Two strictly correlated electrons in a double dot

In the continuous plane, the density ρ is a sum of normalized Gaussians ∝ exp(−a|r − R|²) with centres R on the z axis: weight 1 with a = 1 at z = 0 and weight 1 with a = 1 at z = 1.5. At distance d the two electrons repel with 1/d. V is the least mean repulsion of any plan, a joint distribution of their positions with density ρ.

Bounds on V are rounded outwards (lower ones down, upper ones up). Percentages come from the printed numbers.

Let s be the distance from the z axis. Each electron has ⟨z⟩ = 0.75, a variance of 1.06 in z, and ⟨s²⟩ = 0.500. The mean d² is at most about 4(1.06 + 0.500), which would need a fixed centre of mass. As 1/d is falling and convex in d², V ≥ 0.400, which misses by 11% of V (in percentages, the best upper bound below stands for V). Independent electrons would repel by 1.01 (uncertified).

Putting them on opposite sides of the axis keeps ρ and maximizes d² = (z − z′)² + (s + s′)², which leaves a transport problem in the half-plane of (z, s). On a mesh, a plan that pairs cells gives an upper bound. A bilinear Kantorovich potential with u(r) + u(r′) ≤ 1/d everywhere gives V ≥ ∫ρu. Both allow for the curvature of 1/d, at most 2/d³, inside the cells, and for the density beyond the mesh.
cells | V ≥ | V ≤ | gap/V | time
18×6 | 0.407 | 0.458 | 11% | 0.2 s
30×10 | 0.4398 | 0.4518 | 2.7% | 0.4 s
48×16 | 0.4467 | 0.4502 | 0.78% | 2 s
72×24 | 0.44824 | 0.44960 | 0.30% | 18 s
108×36 | 0.44874 | 0.44938 | 0.14% | 160 s

Moving the dots, with their shapes fixed (72×24 cells):
centres | V ≥ | V ≤
0, 0.375 | 0.5561 | 0.5585
0, 0.75 | 0.5293 | 0.5315
0, 2.25 | 0.3651 | 0.3660

The rest is uncertified, from the finest mesh. For an electron at a given z, the table has the density per unit length, the mean number to its left, its partner's mean position and distance, u on and off the axis, and half the Hartree potential on the axis, which an independent partner would give. Only the potentials' slopes are comparable.
z | per length | number to the left | partner's z | distance | u, s = 0 | u, s = 0.6 | ½v_H
−1 | 0.21 | 0.08 | 1.1 | 2.3 | 0.098 | 0.077 | 0.78
−0.5 | 0.45 | 0.24 | 1.5 | 2.2 | 0.197 | 0.168 | 1.06
0 | 0.62 | 0.52 | 1.7 | 2.2 | 0.297 | 0.257 | 1.27
0.5 | 0.65 | 0.84 | 1.9 | 2.2 | 0.390 | 0.329 | 1.36
1 | 0.65 | 1.16 | −0.4 | 2.2 | 0.390 | 0.329 | 1.36
1.5 | 0.62 | 1.48 | −0.2 | 2.2 | 0.297 | 0.257 | 1.27
2 | 0.45 | 1.76 | 0.05 | 2.2 | 0.197 | 0.168 | 1.06
2.5 | 0.21 | 1.92 | 0.4 | 2.3 | 0.098 | 0.077 | 0.78

The plan has a correlation coefficient of −0.56 along the axis and −0.70 across it. Its mean d² is 5.017, against the limit of 6.24, and d has mean 2.235 and spread 0.15. With 1.00 electrons below z = 0.75, both lie on one side of it with probability 0.003; the least possible is 0, and independence gives 0.50.